Raising a lower bound a few operators at a time: 4 electrons in 4 orbitals of sulfine with its C–S bond stretched to 2.45 Å

Sulfine (CH₂OS, SMILES C=S=O), with its C–S bond stretched from 1.63 to 2.45 Å. Bond lengths in Å: S–O 1.46. We keep 4 electrons in 4 localized RHF/cc-pVDZ orbitals, and freeze the other 28. Filled in the mean field: 1 = sp(C), 2 = p(S). Empty: 3 = p(C), 4 = σ*(C–S–O).

Let a_p and b_p remove an up and a down electron from orbital p, and E_pq = a_p†a_q + b_p†b_q. Then H = Σ h_pq E_pq + ½ Σ (pq|rs) (E_pq E_rs − δ_qr E_ps) is defined by these rounded integrals, with h_pq = h_qp and (pq|rs) = (qp|rs) = (rs|pq). Any others are set to zero. That can drop small repulsion integrals, apart from their mean field, which we add to h. With that and the rounding, this H is only a model of the active space. Energies are in millihartree.
h11 = −1651, h22 = −1379, h33 = −1317, h44 = −1176, h14 = −18, h23 = −22
(11|11) = 590, (11|22) = 274, (11|33) = 497, (11|44) = 316, (22|22) = 457, (22|33) = 230, (22|44) = 374, (33|33) = 577, (33|44) = 259, (44|44) = 427
(12|12) = 7, (13|13) = 55, (14|14) = 61, (23|23) = 24, (24|24) = 18, (34|34) = 8
(11|14) = 102, (11|23) = 44, (22|14) = −45, (22|23) = −52, (33|14) = 101, (33|23) = 63, (44|14) = −38, (44|23) = −28
(12|13) = 14, (12|24) = −7, (12|34) = 6, (13|24) = 2, (13|34) = 18, (14|23) = 29, (24|34) = −3

E₀ is the lowest energy of this finite-basis H for N↑ = 2 up and N↓ = 2 down electrons. Write u_p = a_p†a_p and d_p = b_p†b_p for the occupations. ⟨H⟩ is linear in the moments, the expectation values of normal-ordered products, which make up the reduced density matrices (RDMs). As H is real, we can take the state to be real, so that a product and its adjoint have the same moment. We also average every state over exchanging up and down, so that ⟨d1⟩ = ⟨u1⟩ and so on. Minimizing ⟨H⟩ over all values of the moments that meet a chosen set of necessary conditions is a semidefinite program, and gives a lower bound (the variational 2-RDM method, or bootstrap).

The N-representability conditions that we impose are:
- Sum rules: ⟨(N↑ − 2)X⟩ = ⟨(N↓ − 2)X⟩ = 0, where X is 1, a_p†a_q or b_p†b_q.
- Box bounds: a product of occupations has a moment between 0 and 1, and any other moment is within ±0.5.
- ⟨A†A⟩ ≥ 0 for each single operator A that is a product of one or two creators or annihilators.
- The square O†O has ⟨O†O⟩ ≥ 0 for every real combination O of the operators in a chosen basis, so that their moment matrix ⟨A†B⟩ is positive semidefinite. It has a block for each way of changing N↑ and N↓, up to exchanging them: a†a (with b†b and 1), a†b, aa, ba, a†a†, a†b†, a and a†. Complete blocks give the P (pair), Q (hole pair) and G (particle–hole) conditions.

This H is small enough to diagonalize, so we do that first. To make a trial state, we take the main kets of the exact lowest state, and optimize and round their amplitudes. This trial state, which we don't normalize, gives an upper bound. In its kets, pq creates the singlet pair a_p†b_q† + a_q†b_p†, and pp creates a_p†b_p†.
ψ = 100|11 22⟩ + 16|11 23⟩ − 15|14 23⟩ − 10|22 33⟩ − 7|14 22⟩ − 6|11 33⟩ − 6|22 44⟩ − 5|13 24⟩ − 4|11 44⟩ + 2|14 33⟩ − 2|23 44⟩
Its energy is U ≈ −3957.114, and its correlation energy, counted from its first ket, is 26. The orbitals hold 1.90, 1.88, 0.13 and 0.08 electrons, each rounded separately. By the gap we mean U minus the lower bound, and by a gain or loss a rise or fall of the lower bound. We also solve with complete blocks beforehand, and use that bound and E₀ to judge our progress and decide when to stop.

We start with the operators that act only within orbitals {1, 4}:
Block a†a: 1, u1, a1†a4, a4†a1, u4, d1, b1†b4, b4†b1, d4
Block a†b: a1†b1, a1†b4, a4†b1, a4†b4
Block aa: a4a1
Block ba: b1a1, b4a1, b1a4, b4a4
Block a†a†: a1†a4†
Block a†b†: a1†b1†, a1†b4†, a4†b1†, a4†b4†
Block a: a1, a4
Block a†: a1†, a4†
The bound is then −5653.

At each step we look for single operators or small groups that would rule out the current minimizer, and shortlist them, mainly by cheap estimates that use ψ. We try each candidate by solving again, and keep the one that raises the bound most per operator. Those that we show or work through are picked afterwards: the winner, and a sample that favours large gains and violations. Choices are made before rounding, and ties or very near ties are broken arbitrarily. Gains, losses and computed bounds follow from the rounded gaps, so a very small gain or loss shows as zero. Moments, matrix entries, weights and other diagnostics are each rounded from unrounded values, so they can disagree in the last digits, or show as zero when small. Numbers are computed in floating point unless they are called proved. Proved bounds are rounded outwards, and the windows between them come from the printed numbers, as do percentages. By the minimizer we mean the optimal moments, taken near their analytic centre if they aren't unique.

In tables, O combines the new operators, and perhaps some already in the basis, so that its square has a negative average at the minimizer.

Steps 1 to 8, showing only what we keep:
step | gap | add | O | ⟨O†O⟩ | in ψ | gain
1 | 1696 | u2 | a1†a4 − u2 + b1†b4 | −1.4 | 1.4 | 563
2 | 1133 | b2†b3 | b2†b3 − 0.8 u2 + 0.8 b1†b4 + 0.7 d1 | −1.8 | 0.06 | 564
3 | 569 | b3a3 | b3a3 + b4a4 | −1.0 | 0.03 | 96
4 | 473 | b3†b2 | a1†a4 + 0.6 b3†b2 + 0.4 u1 | −0.25 | 0.37 | 92
5 | 381 | a3†b3 | a1†b1 − a3†b3 + a4†b4 | −1.5 | 0.07 | 74
6 | 307 | b2a2 | b2a2 + b3a3 | −1.0 | 0.79 | 61
7 | 245.7 | a2†b3 | a1†b4 − a2†b3 | −1.0 | <0.01 | 55.1
8 | 190.6 | a2†b2 | a1†b1 − a2†b2 + a4†b4 | −1.5 | 0.07 | 46.2

The dual solution is a certificate: it writes ⟨H⟩ as the bound plus nonnegative terms, such as weighted squares. A term's slack is its value in ψ, so the slacks add up to the gap and show where the bound, or ψ, falls short. In a tight certificate, an operator's square can therefore have a large weight only if the operator nearly annihilates ψ. A certificate's split into squares isn't unique, so squares that we quote in different places can come from different splits.

Step 9. The gap is 144.4. We try 22 candidates, and show 7.
Slack in each block or other part of the certificate, leaving out any that rounds to zero: box bounds 59, single operators 1, a†a 23, a†b 8, ba 52, a†b† 1.
Terms with most slack, taking at most one from each block: the square of b2a2 + 0.28 b4a4 − 0.14 b4a1 − 0.14 b1a4 + … with weight 58 has 50; 56(0.5 + ⟨a1†b1†b3a2⟩) has 29.
The off-diagonal moments that lower the minimizer's energy most, relative to ψ, are ⟨d3a1†a4⟩ = −0.24 (−0.02 in ψ; coefficient 404 in ⟨H⟩, counting every term with this moment), ⟨u3a1†a4⟩ = −0.20 (−0.01 in ψ; coefficient 332 in ⟨H⟩), ⟨d1a1†a4⟩ = −0.17 (−0.10 in ψ; coefficient 408 in ⟨H⟩) and ⟨a1†b3†b1a3⟩ = −0.27 (−0.01 in ψ; coefficient 110 in ⟨H⟩).
add | O | ⟨O†O⟩ | in ψ | gain
a1†a2, b1†b2, b3†b4 | b3†b4 + 0.8 a1†a2 + 0.8 b1†b2 | −1.5 | 0.06 | 18.3
d2 | u1 − 0.9 d2 + 0.7 a1†a4 − 0.7 u2 + 0.6 b2†b3 | −0.41 | 0.33 | 53.0
d3 | d3 − 0.7 u2 + 0.6 a1†a4 − 0.6 u4 + 0.5 b2†b3 | −0.37 | 0.41 | 53.0
b3a2 | b4a4 − 0.6 b3a2 | −0.42 | 0.035 | 30.6
b2a3 | b4a4 − 0.6 b2a3 | −0.42 | 0.035 | 30.6
a2†a3† | a1†a4† + a2†a3† | −1.0 | <0.01 | 8.0
a3†b2† | a1†b1† + 0.6 a3†b2† | −0.42 | 0.049 | 36.5
We keep d2, which counts the down electrons in p(S). To see why d2 and the constant go together, note that d2|11 22⟩ = |11 22⟩. So this ket of ψ is annihilated by d2 − 1. Its square averages to 0.058 in ψ, against 0.94 for d2 alone. The new certificate has d2 in the square of u2 + 0.93 u4 + 0.92 d2 − 1.3 + …, with weight 142.

Step 10. The gap is 91.4. We try 22 candidates, and show 10.
(a) The minimizer has ⟨a1†b1†b3a2⟩ = −0.5 (0.01 in ψ; coefficient 56 in ⟨H⟩) and ⟨a1†b4†b3a2⟩ = −0.5 (−0.02 in ψ; coefficient 24 in ⟨H⟩). For A = a2†b3†, B = a1†b1† and C = a1†b4†,
⟨A†A⟩ = 1 − ⟨u2⟩ − ⟨u3⟩ + ⟨u2d3⟩ = 0.16
⟨A†B⟩ = ⟨a1†b1†b3a2⟩ = −0.5, ⟨B†B⟩ = 1 − 2⟨u1⟩ + ⟨u1d1⟩ = 0.01
⟨A†C⟩ = ⟨a1†b4†b3a2⟩ = −0.5, ⟨B†C⟩ = −⟨a1†a4⟩ + ⟨d1a1†a4⟩ = −0.01, ⟨C†C⟩ = 1 − ⟨u1⟩ − ⟨u4⟩ + ⟨u1d4⟩ = 0.11
So O = A + 0.8B + 0.7C has ⟨O†O⟩ = −1.3, against 0.07 in ψ.
Adding a2†b3† would constrain ⟨a1†b1†b3a2⟩, ⟨a1†b4†b3a2⟩, ⟨a2†b3†b4a4⟩ and ⟨a1†b4†b2a3⟩, whose box-bound terms have slack 29 + 12 + 6 + 4 = 51. It gains 44.8.
(b) The minimizer has ⟨a1†a4†a3a2⟩ = −0.5 (−0.01 in ψ; coefficient 16 in ⟨H⟩), ⟨u1⟩ = 0.88, ⟨u2⟩ = 0.82, ⟨u3⟩ = 0.19, ⟨u4⟩ = 0.11, ⟨u1u4⟩ = 0 and ⟨u2u3⟩ = 0.01. For O = a1†a4† + a2†a3†,
⟨O†O⟩ = [1 − ⟨u1⟩ − ⟨u4⟩ + ⟨u1u4⟩] + [1 − ⟨u2⟩ − ⟨u3⟩ + ⟨u2u3⟩] + 2⟨a1†a4†a3a2⟩ = 0.01 + 0.00 − 1.00 = −0.99, against less than 0.01 in ψ.
Adding a2†a3† would constrain ⟨a1†a4†a3a2⟩, whose box-bound term has slack 8. It gains 8.0.
Gains from other candidates: a2†a1, b1†b3 and b4†b3 → 32.8; a3†a4 and b1†b2 → 9.3; b1†b2 and b3†b4 → 6.3; a3a2 → 8.0; b3a2 → 35.6; b2a3 → 35.6; a2†b2† → 5.7; a3†b2† → 44.8.
We keep a2†b3†, which puts a pair into p(S) and p(C). The new certificate has a2†b3† in the square of a1†b1† + 0.61 a2†b3† + 0.43 a1†b4† − 0.21 a4†b4† + …, with weight 46, and its cross terms with a2†b3† supply all of the coefficient 56 of ⟨a1†b1†b3a2⟩ in ⟨H⟩.

Step 11. The gap is 46.6. We try 22 candidates, and show 11.
Slack by part: box bounds 8.0, single operators 0.3, a†a 15.8, a†b 7.8, aa 0.1, ba 10.4, a†b† 4.2.
(a) The minimizer has ⟨a1†b1†b2a2⟩ = −0.39 (0.01 in ψ; coefficient 14 in ⟨H⟩), ⟨u2d2⟩ = 0.64 (0.89 in ψ), ⟨u1⟩ = 0.88, ⟨u2⟩ = 0.81 and ⟨u1d1⟩ = 0.76. For O = a1†b1† + a2†b2†,
⟨O†O⟩ = [1 − 2⟨u1⟩ + ⟨u1d1⟩] + [1 − 2⟨u2⟩ + ⟨u2d2⟩] + 2⟨a1†b1†b2a2⟩ = 0.00 + 0.02 − 0.78 = −0.76, against 0.032 in ψ.
Adding a2†b2† gains 7.5.
(b) The minimizer has ⟨a1†a4†a3a2⟩ = −0.5 (−0.01 in ψ; coefficient 16 in ⟨H⟩), ⟨u1u4⟩ = 0 and ⟨u2u3⟩ = 0.01. For O = a4a1 + a3a2,
⟨O†O⟩ = ⟨u1u4⟩ + ⟨u2u3⟩ + 2⟨a1†a4†a3a2⟩ = 0.00 + 0.01 − 1.00 = −0.99, against less than 0.01 in ψ.
Adding a3a2 gains 8.0.
(c) The minimizer has ⟨u3⟩ = 0.20 and ⟨u4⟩ = 0.11. For O = a1†a4† + a2†a3†,
⟨O†O⟩ = [1 − ⟨u1⟩ − ⟨u4⟩ + ⟨u1u4⟩] + [1 − ⟨u2⟩ − ⟨u3⟩ + ⟨u2u3⟩] + 2⟨a1†a4†a3a2⟩ = 0.01 + 0.00 − 1.00 = −0.99, against less than 0.01 in ψ.
Adding a2†a3† gains 8.0.
Gains from other candidates: a2†a1 and a4†a3 → 5.1; a3†a2 → 2.4; b1†b2 and b3†b4 → 6.4; b2†b1 and b4†b3 → 5.1; b3a2 → 5.2; b2a3 → 5.2; a3†b2† → 2.2; a3†b3† → 4.3.
We keep a3a2, which takes a pair from p(S) and p(C). Since a3a2 takes an electron from the nearly empty p(C), it nearly annihilates ψ, and its square averages to only 0.011 there. The new certificate has a3a2 in the square of a4a1 + 0.06 a3a2, with weight 141, and its cross terms with a3a2 supply all of the coefficient 16 of ⟨a1†a4†a3a2⟩ in ⟨H⟩.

Step 12. The gap is 38.6. We try 22 candidates, and show 10.
(a) The minimizer has ⟨a1†b1†b2a2⟩ = −0.39 (0.01 in ψ; coefficient 14 in ⟨H⟩), ⟨u2d2⟩ = 0.64 (0.89 in ψ), ⟨u1⟩ = 0.88, ⟨u2⟩ = 0.81 and ⟨u1d1⟩ = 0.76. For O = a1†b1† + a2†b2†,
⟨O†O⟩ = [1 − 2⟨u1⟩ + ⟨u1d1⟩] + [1 − 2⟨u2⟩ + ⟨u2d2⟩] + 2⟨a1†b1†b2a2⟩ = 0.00 + 0.02 − 0.78 = −0.76, against 0.032 in ψ.
Adding a2†b2† gains 7.5.
(b) The minimizer has ⟨u1d1⟩ = 0.76 (0.92 in ψ) and ⟨u3⟩ = 0.20 (0.07 in ψ). For A = a1†b1†, B = a2†b3† and C = a3†b3†,
⟨A†A⟩ = 1 − 2⟨u1⟩ + ⟨u1d1⟩ = 0.01
⟨A†B⟩ = ⟨a1†b1†b3a2⟩ = −0.036, ⟨B†B⟩ = 1 − ⟨u2⟩ − ⟨u3⟩ + ⟨u2d3⟩ = 0.17
⟨A†C⟩ = ⟨a1†b1†b3a3⟩ = −0.11, ⟨B†C⟩ = −⟨a2†a3⟩ + ⟨d3a2†a3⟩ = −0.25, ⟨C†C⟩ = 1 − 2⟨u3⟩ + ⟨u3d3⟩ = 0.63
So O = A + 0.6B + 0.4C has ⟨O†O⟩ = −0.079, against 0.046 in ψ.
Adding a3†b3† gains 4.3.
(c) The minimizer has ⟨a2†b3†b4a4⟩ = 0.25 (−0.01 in ψ; coefficient −12 in ⟨H⟩), ⟨u2d3⟩ = 0.17 and ⟨u4d4⟩ = 0.01. For O = b4a4 − 0.7 b2a3,
⟨O†O⟩ = ⟨u4d4⟩ + 0.49⟨u2d3⟩ − 1.4⟨a2†b3†b4a4⟩ = 0.01 + 0.08 − 0.35 = −0.26, against 0.045 in ψ.
Adding b2a3 gains 5.2.
Gains from other candidates: a1†a2 and b2†b1 → 0.7; a2†a1, a2†a4 and b1†b2 → 4.3; a2†a3 → 5.7; a1†b2, a2†b1 and a2†b4 → 4.5; a1†b2, a2†b1 and a4†b2 → 1.4; a1†b2 and a2†b4 → 4.5; b3a2 and b2a3 → 8.7.
We keep a2†b2†, which puts a pair into p(S). Since a2†b2† puts an electron into the nearly full p(S), it nearly annihilates ψ, and its square averages to only 0.0052 there. The new certificate has a2†b2† in the square of a2†b2† − 0.39 a2†b3† − 0.24 a1†b4† + 0.23 a4†b4† + …, with weight 55, and its cross terms with a2†b2† supply −42 of the coefficient −208 of ⟨d2a2†a3⟩ in ⟨H⟩.

Step 13. The gap is 31.1. We try 22 candidates, and show 7.
Slack by part: a†a 15.6, a†b 7.8, aa 0.5, ba 3.7, a†b† 3.5.
Terms with most slack: the square of u4 + 0.95 u2 − 0.71 a1†a4 − 1.29 + … with weight 230 has 9; the square of a1†b4 − 0.89 a3†b3 + 0.84 a1†b1 + 0.45 a2†b2 + … with weight 64 has 6; the square of b3a3 + 0.24 b1a1 + 0.16 b4a4 + 0.11 b2a2 + … with weight 227 has 3.6.
(a) The minimizer has ⟨a2†b3†b4a4⟩ = 0.19 (−0.01 in ψ; coefficient −12 in ⟨H⟩), ⟨u1⟩ = 0.88, ⟨u3⟩ = 0.20, ⟨u4⟩ = 0.11, ⟨u1d3⟩ = 0.08, ⟨u2d4⟩ = 0.01, ⟨u3d4⟩ = 0.11, ⟨a1†b4†b3a3⟩ = 0.03 and ⟨a1†b2†b3a4⟩ = −0.27. For O = a2†b4 + 0.8 a4†b3 − 0.3 a3†b1,
⟨O†O⟩ = [⟨u4⟩ − ⟨u2d4⟩] + 0.64[⟨u3⟩ − ⟨u3d4⟩] + 0.09[⟨u1⟩ − ⟨u1d3⟩] − 1.6⟨a2†b3†b4a4⟩ + 0.6⟨a1†b2†b3a4⟩ + 0.48⟨a1†b4†b3a3⟩ = 0.10 + 0.06 + 0.07 − 0.30 − 0.16 + 0.01 = −0.22, against 0.071 in ψ.
Adding a2†b4, a3†b1 and a4†b3 gains 0.5, though none of them helps alone.
(b) The minimizer has ⟨a2†b3†b2a3⟩ = −0.10 (0.05 in ψ; coefficient 48 in ⟨H⟩) and ⟨a1†b2†b3a4⟩ = −0.27 (−0.13 in ψ; coefficient 116 in ⟨H⟩). For A = a2†a3, B = b2†b3, C = u2 and D = b4†b1,
⟨A†A⟩ = ⟨u3⟩ − ⟨u2u3⟩ = 0.19
⟨A†B⟩ = ⟨a2†b3†b2a3⟩ = −0.10, ⟨B†B⟩ = ⟨u3⟩ − ⟨u2u3⟩ = 0.19
⟨A†C⟩ = ⟨a2†a3⟩ = 0.24, ⟨B†C⟩ = ⟨d2a2†a3⟩ = 0.26, ⟨C†C⟩ = ⟨u2⟩ = 0.81
⟨A†D⟩ = ⟨a1†b2†b3a4⟩ = −0.27, ⟨B†D⟩ = −⟨a1†a2†a4a3⟩ = −0.13, ⟨C†D⟩ = ⟨d2a1†a4⟩ = −0.07, ⟨D†D⟩ = ⟨u1⟩ − ⟨u1u4⟩ = 0.88
So O = A + 0.9B − 0.5C + 0.4D has ⟨O†O⟩ = −0.25, against 0.16 in ψ.
Adding a2†a3 gains 5.5.
Gains from other candidates: a2†b4 and a4†b3 → 0.2; a3†b2 → 4.0; b3a2 → 1.7; b3a2 and b2a3 → 5.8; a3†b3† → 5.2.
We keep a2†a3, which moves an electron from p(C) to p(S).

Step 14. The gap is 25.56. We try 22 candidates, and show 7.
(a) The minimizer has ⟨a1†b1†b3a2⟩ = −0.05 (0.01 in ψ; coefficient 56 in ⟨H⟩) and ⟨u3⟩ = 0.16 (0.07 in ψ). For A = a1†b1†, B = a2†b3† and C = a3†b3†,
⟨A†A⟩ = 1 − 2⟨u1⟩ + ⟨u1d1⟩ = 0.03
⟨A†B⟩ = ⟨a1†b1†b3a2⟩ = −0.05, ⟨B†B⟩ = 1 − ⟨u2⟩ − ⟨u3⟩ + ⟨u2d3⟩ = 0.12
⟨A†C⟩ = ⟨a1†b1†b3a3⟩ = −0.17, ⟨B†C⟩ = −⟨a2†a3⟩ + ⟨d3a2†a3⟩ = −0.24, ⟨C†C⟩ = 1 − 2⟨u3⟩ + ⟨u3d3⟩ = 0.72
So O = A + 0.8B + 0.4C has ⟨O†O⟩ = −0.15, against 0.041 in ψ.
Adding a3†b3† gains 6.16.
(b) The minimizer has ⟨a1†b1†b3a2⟩ = −0.051 (0.01 in ψ; coefficient 56 in ⟨H⟩), ⟨u1u3⟩ = 0.12 (0.05 in ψ), ⟨a1†b1†b3a3⟩ = −0.17 (−0.09 in ψ; coefficient 110 in ⟨H⟩), ⟨u1⟩ = 0.90, ⟨u3⟩ = 0.16, ⟨u1u2⟩ = 0.78 and ⟨u1a2†a3⟩ = 0.22. For O = b1†b3 + 0.8 a2†a1 + 0.4 a3†a1,
⟨O†O⟩ = [⟨u3⟩ − ⟨u1u3⟩] + 0.64[⟨u1⟩ − ⟨u1u2⟩] + 0.16[⟨u1⟩ − ⟨u1u3⟩] + 1.6⟨a1†b1†b3a2⟩ + 0.8⟨a1†b1†b3a3⟩ − 0.64⟨u1a2†a3⟩ = 0.040 + 0.077 + 0.125 − 0.082 − 0.136 − 0.141 = −0.117, against 0.062 in ψ.
Adding a2†a1, a3†a1 and b1†b3 gains 2.19, though none of them helps alone.
Gains from other candidates: a1†a2, a1†a3 and b1†b3 → 2.88; a3†b2 → 0.57; b3a2 → 4.89; b4a2 and b2a4 → 1.84; b4a2, b2a4 and b3a4 → 2.82.
We keep a3†b3†, which puts a pair into p(C). Note that a1†b1†|22 33⟩ = a3†b3†|11 22⟩. These kets have amplitudes −10 and 100 in ψ, so they cancel in a1†b1† + 0.1 a3†b3†. Its square averages to 0.0040 in ψ, against 0.013 for a1†b1† alone. The new certificate has a3†b3† in the square of a1†b1† + 0.31 a2†b3† + 0.23 a3†b3† + 0.18 a1†b4† + …, with weight 128, and its cross terms with a3†b3† supply 59 of the coefficient 110 of ⟨a1†b1†b3a3⟩ in ⟨H⟩.

Step 15. The gap is 19.40. We try 22 candidates, and show 7.
Terms with most slack: the square of u2 + u4 − 0.8 a1†a4 − 1.61 + … with weight 205 has 6.5; the square of a1†b4 + 0.95 a1†b1 − 0.64 a3†b3 − 0.22 a4†b1 + … with weight 79 has 3.6.
(a) The minimizer has ⟨u3⟩ = 0.130 (0.07 in ψ), ⟨a1†b3†b1a3⟩ = −0.048 (−0.01 in ψ; coefficient 110 in ⟨H⟩), ⟨u1⟩ = 0.913, ⟨u2⟩ = 0.87, ⟨u4⟩ = 0.09, ⟨u1d3⟩ = 0.048, ⟨u2d4⟩ = 0.00, ⟨a1†b3†b4a2⟩ = −0.029 and ⟨a1†b3†b2a4⟩ = −0.01. For O = a3†b1† + 0.9 a1†b3† + 0.4 a4†b2†,
⟨O†O⟩ = 1.81[1 − ⟨u1⟩ − ⟨u3⟩ + ⟨u1d3⟩] + 0.16[1 − ⟨u2⟩ − ⟨u4⟩ + ⟨u2d4⟩] + 1.8⟨a1†b3†b1a3⟩ + 0.8⟨a1†b3†b4a2⟩ + 0.72⟨a1†b3†b2a4⟩ = 0.009 + 0.006 − 0.086 − 0.023 − 0.007 = −0.101, against 0.020 in ψ.
Adding a1†b3†, a3†b1† and a4†b2† gains 2.83, though none of them helps alone.
(b) For O = a1†b3† + a3†b1†,
⟨O†O⟩ = 2[1 − ⟨u1⟩ − ⟨u3⟩ + ⟨u1d3⟩] + 2⟨a1†b3†b1a3⟩ = 0.010 − 0.096 = −0.086, against 0.020 in ψ.
Adding a1†b3† and a3†b1† gains 2.30, though neither helps alone.
Gains from other candidates: a3†a2 → 0.82; b4a2 and b2a4 → 1.01; b2a3 → 0.92; a1†a3†, a2†a4† and a3†a4† → 1.03; a1†b3†, a2†b4† and a3†b1† → 2.83.
We keep a1†b3† and a3†b1†.

Step 16. The gap is 17.10. We try 22 candidates, and show 10.
Slack by part: box bounds 0.2, single operators 0.3, a†a 9.6, a†b 2.8, aa 0.1, ba 1.0, a†a† 0.1, a†b† 3.0.
Off the diagonal, the energy is lowered most by ⟨d1a1†a4⟩ = −0.13 (−0.10 in ψ; coefficient 408 in ⟨H⟩), ⟨a1†b2†b3a4⟩ = −0.21 (−0.13 in ψ; coefficient 116 in ⟨H⟩), ⟨a1†b1†b4a4⟩ = −0.11 (−0.06 in ψ; coefficient 122 in ⟨H⟩) and ⟨d2a2†a3⟩ = 0.187 (0.155 in ψ; coefficient −208 in ⟨H⟩).
add | O | ⟨O†O⟩ | in ψ | gain
a3†a2 | b1†b4 + 0.5 a1†a4 + 0.2 a3†a2 + 0.2 b3†b2 + 0.15 d2 + 0.1 a4†a1 | −0.018 | 0.023 | 1.36
a2a1, a3a1, a4a2 | a4a2 + 0.9 a3a1 − 0.3 a2a1 | −0.058 | 0.015 | 1.56
b3a2 | b4a4 − 0.8 b3a2 − 0.8 b3a3 + 0.2 b2a2 | −0.028 | 0.025 | 0.69
a1†a3†, a2†a4†, a3†a4† | a1†a3† + 0.9 a2†a4† + 0.3 a3†a4† | −0.058 | 0.015 | 1.56
a1†b2† | a3†b1† + 0.9 a1†b3† + 0.5 a1†b2† | −0.023 | 0.012 | 1.02
a2†b1† | a1†b3† + 0.9 a3†b1† + 0.5 a2†b1† | −0.023 | 0.012 | 1.02
a2†b1†, a3†b4†, a4†b2† | a2†b1† + 0.7 a1†b3† − 0.6 a4†b2† + 0.3 a3†b4† | −0.073 | 0.032 | 3.38
a2†b4† | a1†b3† + 0.6 a2†b4† + 0.6 a3†b1† | −0.019 | 0.022 | 0.53
a4†b2† | a3†b1† + 0.6 a1†b3† + 0.6 a4†b2† | −0.019 | 0.022 | 0.53
a4†b3† | a1†b3† + 0.7 a3†b1† − 0.06 a4†b3† | −0.0017 | 0.011 | 0.11
We keep a3†a2, which moves an electron from p(S) to p(C).

Step 17. The gap is 15.74. We try 23 candidates.
As a check, we then solve for each operator not yet in block a†b, with these gains: a1†b2 → 0.00; a1†b3 → 0.00; a2†b1 → 0.00; a2†b4 → 0.00; a3†b1 → 0.00; a3†b2 → 0.05; a3†b4 → 0.00; a4†b2 → 0.00; a4†b3 → 0.00.
And for each not yet in block ba: b2a1 → 0.00; b3a1 → 0.00; b1a2 → 0.00; b3a2 → 0.29; b4a2 → 0.00; b1a3 → 0.00; b2a3 → 0.29; b4a3 → 0.00; b2a4 → 0.00; b3a4 → 0.00.
And for each not yet in block a†b†: a1†b2† → 1.28; a2†b1† → 1.28; a2†b4† → 0.77; a3†b2† → 0.01; a3†b4† → 0.13; a4†b2† → 0.77; a4†b3† → 0.13.
The best of these is also the best of our candidates. We keep a1†b2†, which puts a pair into sp(C) and p(S).

Step 18. The gap is 14.46. We try 22 candidates, and show 7.
Terms with most slack: the square of u4 + d4 + 0.98 u2 − 2.07 + … with weight 154 has 2.8; the square of a2†b2† + 0.51 a1†b1† − 0.33 a2†b3† + 0.19 a4†b4† + … with weight 89 has 1.5; the square of a1†b4 − 0.39 a3†b3 + 0.22 a2†b2 − 0.19 a4†b4 + … with weight 97 has 1.3.
(a) The minimizer has ⟨a1†b2†b4a2⟩ = 0.04 (0.01 in ψ; coefficient −28 in ⟨H⟩) and ⟨d1a2†a3⟩ = 0.168 (0.134 in ψ; coefficient 176 in ⟨H⟩). For A = a1†b2†, B = a2†b4†, C = a1†b3† and D = a4†b3†,
⟨A†A⟩ = 1 − ⟨u1⟩ − ⟨u2⟩ + ⟨u1d2⟩ = 0.058
⟨A†B⟩ = ⟨a1†b2†b4a2⟩ = 0.044, ⟨B†B⟩ = 1 − ⟨u2⟩ − ⟨u4⟩ + ⟨u2d4⟩ = 0.044
⟨A†C⟩ = −⟨a2†a3⟩ + ⟨d1a2†a3⟩ = −0.010, ⟨B†C⟩ = ⟨a1†b3†b4a2⟩ = −0.032, ⟨C†C⟩ = 1 − ⟨u1⟩ − ⟨u3⟩ + ⟨u1d3⟩ = 0.01
⟨A†D⟩ = ⟨a1†b2†b3a4⟩ = −0.20, ⟨B†D⟩ = ⟨a2†b4†b3a4⟩ = 0.02, ⟨C†D⟩ = −⟨a1†a4⟩ + ⟨d3a1†a4⟩ = 0.08, ⟨D†D⟩ = 1 − ⟨u3⟩ − ⟨u4⟩ + ⟨u3d4⟩ = 0.88
So O = A − B − 0.9C + 0.3D has ⟨O†O⟩ = −0.11, against 0.032 in ψ.
Adding a2†b4† and a4†b3† gains 2.17, and separately they gain 0.29 and 0.89.
(b) The minimizer has ⟨a1†b2†b3a4⟩ = −0.20 (−0.13 in ψ; coefficient 116 in ⟨H⟩) and ⟨u3⟩ = 0.10 (0.07 in ψ). For A = a1†b2†, B = a3†b1† and C = a4†b3†,
⟨A†A⟩ = 1 − ⟨u1⟩ − ⟨u2⟩ + ⟨u1d2⟩ = 0.058
⟨A†B⟩ = ⟨a1†b2†b1a3⟩ = −0.020, ⟨B†B⟩ = 1 − ⟨u1⟩ − ⟨u3⟩ + ⟨u1d3⟩ = 0.014
⟨A†C⟩ = ⟨a1†b2†b3a4⟩ = −0.197, ⟨B†C⟩ = ⟨a1†b3†b4a3⟩ = −0.045, ⟨C†C⟩ = 1 − ⟨u3⟩ − ⟨u4⟩ + ⟨u3d4⟩ = 0.88
So O = A + B + 0.3C has ⟨O†O⟩ = −0.034, against 0.035 in ψ.
Adding a4†b3† gains 0.89.
Gains from other candidates: b1†b2, b4†b2 and b4†b3 → 2.02; b2†b1, b3†b1 and b3†b4 → 2.16; a2a1, a3a1 and a4a2 → 2.16; a1†a3†, a2†a4† and a3†a4† → 2.16; a4†b2† and a4†b3† → 2.07.
We keep a2†b4† and a4†b3†. Note that a1†b2†|14 23⟩ = a4†b3†|11 22⟩. These kets have amplitudes −15 and 100 in ψ, so they cancel in a1†b2† + 0.15 a4†b3†. Its square averages to 0.0051 in ψ, against 0.022 for a1†b2† alone. The new certificate has a4†b3† in the square of a1†b2† − 0.55 a2†b4† + 0.46 a3†b1† + 0.25 a4†b3† + …, with weight 46, and its cross terms with a4†b3† supply 23 of the coefficient 116 of ⟨a1†b2†b3a4⟩ in ⟨H⟩.

Step 19. The gap is 12.29. We try 22 candidates, and show 8.
(a) The minimizer has ⟨a2†b3†b4a4⟩ = 0.071 (−0.01 in ψ; coefficient −12 in ⟨H⟩), ⟨u2d2⟩ = 0.83, ⟨u2d3⟩ = 0.07, ⟨u4d4⟩ = 0.02, ⟨d2a2†a3⟩ = 0.19 and ⟨a2†b2†b4a4⟩ = −0.06. For O = b4a4 − 0.9 b3a2 + 0.3 b2a2,
⟨O†O⟩ = ⟨u4d4⟩ + 0.81⟨u2d3⟩ + 0.09⟨u2d2⟩ − 1.8⟨a2†b3†b4a4⟩ + 0.6⟨a2†b2†b4a4⟩ − 0.54⟨d2a2†a3⟩ = 0.020 + 0.057 + 0.075 − 0.128 − 0.036 − 0.103 = −0.115, against 0.042 in ψ.
Adding b3a2 gains 0.63.
(b) The minimizer has ⟨u4d4⟩ = 0.022. For O = b4a4 − 0.7 b2a3,
⟨O†O⟩ = ⟨u4d4⟩ + 0.49⟨u2d3⟩ − 1.4⟨a2†b3†b4a4⟩ = 0.022 + 0.034 − 0.099 = −0.043, against 0.045 in ψ.
Adding b2a3 gains 0.63.
(c) The minimizer has ⟨u1a2†a3⟩ = 0.18 (0.14 in ψ; coefficient 120 in ⟨H⟩), ⟨a1†a3†a4a2⟩ = −0.017 (−0.006 in ψ; coefficient −92 in ⟨H⟩), ⟨u2a1†a4⟩ = −0.11 (−0.08 in ψ; coefficient −152 in ⟨H⟩), ⟨u1u2⟩ = 0.88, ⟨u1u3⟩ = 0.050 and ⟨u2u4⟩ = 0.024. For O = a3a1 + a4a2 − 0.3 a2a1,
⟨O†O⟩ = ⟨u1u3⟩ + ⟨u2u4⟩ + 0.09⟨u1u2⟩ + 2⟨a1†a3†a4a2⟩ − 0.6⟨u1a2†a3⟩ + 0.6⟨u2a1†a4⟩ = 0.050 + 0.024 + 0.079 − 0.034 − 0.108 − 0.066 = −0.055, against 0.014 in ψ.
Adding a2a1, a3a1 and a4a2 gains 1.59, though none of them helps alone.
Gains from other candidates: a2†b4, a4†b2 and a4†b3 → 0.10; a1†a2†, a1†a3† and a3†a4† → 0.15; a1†a3†, a2†a4† and a3†a4† → 1.59; a3†b4† → 0.55; a4†b2† → 0.49.
We keep b3a2, which takes a pair from p(S) and p(C).

Step 20. The gap is 11.66. We try 22 candidates, and show 6.
Slack by part: a†a 6.0, a†b 1.4, aa 0.5, ba 0.8, a†b† 3.0.
add | O | ⟨O†O⟩ | in ψ | gain
b2†b1, b3†b1, b3†b4 | b2†b1 + b3†b4 + 0.3 b3†b1 | −0.059 | 0.022 | 1.64
a2a1, a3a1, a4a2 | a3a1 + a4a2 − 0.3 a2a1 | −0.059 | 0.014 | 1.64
b4a2, b2a4, b3a4 | b2a4 + 0.9 b4a2 − 0.4 b3a4 | −0.030 | 0.012 | 0.27
a2†b1† | a3†b1† + 0.8 a1†b2† + 0.8 a2†b1† − 0.8 a2†b4† + 0.2 a4†b3† | −0.022 | 0.0092 | 0.21
a3†b4† | a1†b3† + 0.7 a2†b4† + 0.2 a3†b4† − 0.1 a4†b3† | −0.010 | 0.020 | 0.67
a4†b2† | a4†b2† − 0.9 a1†b2† + 0.8 a2†b4† | −0.023 | 0.017 | 0.57
We keep a3†b4†, which puts a pair into p(C) and σ*(C–S–O). Note that a2†b4†|11 23⟩ = −a3†b4†|11 22⟩. These kets have amplitudes 16 and 100 in ψ, so they cancel in a2†b4† + 0.16 a3†b4†. Its square averages to 0.017 in ψ, against 0.037 for a2†b4† alone. The new certificate has a3†b4† in the square of a2†b4† + a1†b3† − 0.65 a1†b2† + 0.19 a3†b4† + …, with weight 34, and its cross terms with a3†b4† supply −13 of the coefficient −88 of ⟨a2†a3⟩ in ⟨H⟩.

Step 21. The gap is 10.99. We try 22 candidates, and show 10.
(a) The minimizer has ⟨a1†a3†a4a2⟩ = −0.019 (−0.006 in ψ; coefficient −92 in ⟨H⟩), ⟨u1a2†a3⟩ = 0.18 (0.14 in ψ; coefficient 120 in ⟨H⟩), ⟨u2a1†a4⟩ = −0.108 (−0.076 in ψ; coefficient −152 in ⟨H⟩), ⟨u1u2⟩ = 0.90, ⟨u1u3⟩ = 0.042 and ⟨u2u4⟩ = 0.019. For O = a3a1 + a4a2 − 0.3 a2a1,
⟨O†O⟩ = ⟨u1u3⟩ + ⟨u2u4⟩ + 0.09⟨u1u2⟩ + 2⟨a1†a3†a4a2⟩ − 0.6⟨u1a2†a3⟩ + 0.6⟨u2a1†a4⟩ = 0.042 + 0.019 + 0.081 − 0.038 − 0.108 − 0.065 = −0.069, against 0.014 in ψ.
Adding a2a1, a3a1 and a4a2 gains 2.43, though none of them helps alone.
(b) The minimizer has ⟨a1†a3†a4a2⟩ = −0.019 (−0.006 in ψ; coefficient −92 in ⟨H⟩) and ⟨u4⟩ = 0.061 (0.040 in ψ). For A = a1†a3†, B = a2†a4† and C = a3†a4†,
⟨A†A⟩ = 1 − ⟨u1⟩ − ⟨u3⟩ + ⟨u1u3⟩ = 0.019
⟨A†B⟩ = ⟨a1†a3†a4a2⟩ = −0.019, ⟨B†B⟩ = 1 − ⟨u2⟩ − ⟨u4⟩ + ⟨u2u4⟩ = 0.042
⟨A†C⟩ = ⟨a1†a4⟩ − ⟨u3a1†a4⟩ = −0.11, ⟨B†C⟩ = −⟨a2†a3⟩ + ⟨u4a2†a3⟩ = −0.18, ⟨C†C⟩ = 1 − ⟨u3⟩ − ⟨u4⟩ + ⟨u3u4⟩ = 0.90
So O = A + B + 0.3C has ⟨O†O⟩ = −0.070, against 0.014 in ψ.
Adding a1†a3†, a2†a4† and a3†a4† gains 2.43, though none of them helps alone.
Gains from other candidates: a2†a1, a3†a1 and a3†a4 → 2.41; b2†b1, b3†b1 and b3†b4 → 2.41; a1†b2, a2†b4 and a3†b4 → 0.16; b4a2, b4a3 and b2a4 → 0.15; b4a2, b2a4 and b3a4 → 0.15; a2†b1† → 0.04; a3†b2† → 0.04; a4†b2† → 0.19.
We keep a2a1, a3a1 and a4a2. Note that a3a1|11 23⟩ = a2a1|11 22⟩. These kets have amplitudes 16 and 100 in ψ, so they cancel in a3a1 − 0.16 a2a1. Its square averages to 0.024 in ψ, against 0.045 for a3a1 alone. The new certificate has a2a1 in the square of a3a1 + 0.98 a4a2 − 0.29 a2a1, with weight 60.

With 25 operators added, the bound is −3965.67 and the gap is 8.56. We stop here to keep the program small.

Gains from completing one block: a†a → 3.29; a†b → 1.24; aa → 0.16; ba → 1.61; a†a† → 0.16; a†b† → 0.92.
Completing every block, which gives all of P, Q and G, would leave a gap of 4.98. Adding the T1 and T2 conditions as well, ⟨O†O + OO†⟩ ≥ 0 for every cubic O, would leave 0.425.

To see which of the first 18 choices still matter, we take each out of the final basis in turn:
operators | gain when added | loss if removed now
u2 | 563 | 46.6
b2†b3 | 564 | 5.39
b3a3 | 96 | 11.82
b3†b2 | 92 | 2.16
a3†b3 | 74 | 12.16
b2a2 | 61 | 0.59
a2†b3 | 55.1 | 0.99
a2†b2 | 46.2 | 24.4
d2 | 53.0 | 46.6
a2†b3† | 44.8 | 6.35
a3a2 | 8.0 | 8.00
a2†b2† | 7.5 | 7.69
a2†a3 | 5.5 | 5.39
a3†b3† | 6.16 | 3.44
a1†b3†, a3†b1† | 2.30 | 7.87
a3†a2 | 1.36 | 2.16
a1†b2† | 1.28 | 4.26
a2†b4†, a4†b3† | 2.17 | 3.02

A cheaper search takes the candidate with the highest score per operator at each step, without trying the others. Let −v be the lowest eigenvalue that the candidate's block would have at the minimizer, and s the average in ψ of that eigenvector's square. From the same start, each score picks up to 13 operators, and stops sooner if it finds no candidate that fits. These are its picks, and the gap after each:
By the violation v: a2†a3 → 1298; d3 → 569; b3a3 → 473; a2†b2† → 437; a3†b2 → 391; a2†b3† → 347; a2†b2 → 307; a3†b3 → 215.3; b2†b3 → 183.4; a3a2 → 175.4; a2†b3 → 148.7; b3a2 → 138.4; a3†a2 → 82.4.
By the relative violation v/(v + s): a3a2 → 1690; b3a3 → 1595; b3a2 → 1439; a2†b2† → 1401; a2†b3† → 1326; a2†b3 → 1281; a2†b2 → 1247; a3†b3 → 1186; u3 → 581; a2†a3 → 211.9; d3 → 103.6; b2†b3 → 77.4; a3†a2 → 22.19.
By their product v²/(v + s): a2†a3 → 1298; b3a3 → 1201; d3 → 473; a2†b2† → 437; a2†b3 → 390; a2†b2 → 347; a3†b3 → 252.5; b3a2 and b2a3 → 204.8; a3a2 → 196.8; b2†b3 → 172.7; a2†b3† → 164.2; a3†b3† → 134.8.
The search above left 25.56 after 13 operators.

The sum-of-squares certificate for the conditions that we chose, rounded to rational numbers and verified in exact arithmetic, proves E₀ ≥ −3965.68. These are some of its main squares:
weight | operator | slack
202 | b3a3 + 0.19 b3a2 + 0.17 b4a1 + 0.15 b1a1 + … | 0.3
161 | a1†b1† + 0.16 a3†b3† + 0.14 a2†b3† + 0.09 a1†b4† + … | 0.3
140 | d4 + 0.94 u4 + 0.88 d2 − 2.12 + … | 1.8
98 | a3†b1† + 0.54 a1†b2† − 0.48 a2†b4† + 0.45 a1†b3† + … | 0.7
64 | b1†b4 − 0.79 u2 + 0.6 d1 + 0.54 + … | 0.8
60 | a3a1 + 0.98 a4a2 − 0.29 a2a1 | 0.8

With the trial state, we have proved −3965.68 ≤ E₀ ≤ −3957.11, a window of 8.57, or 33% of ψ's correlation energy. Our earlier diagonalization gave E₀ ≈ −3957.47, so the lower bound is off by 8.21 and the upper by 0.36.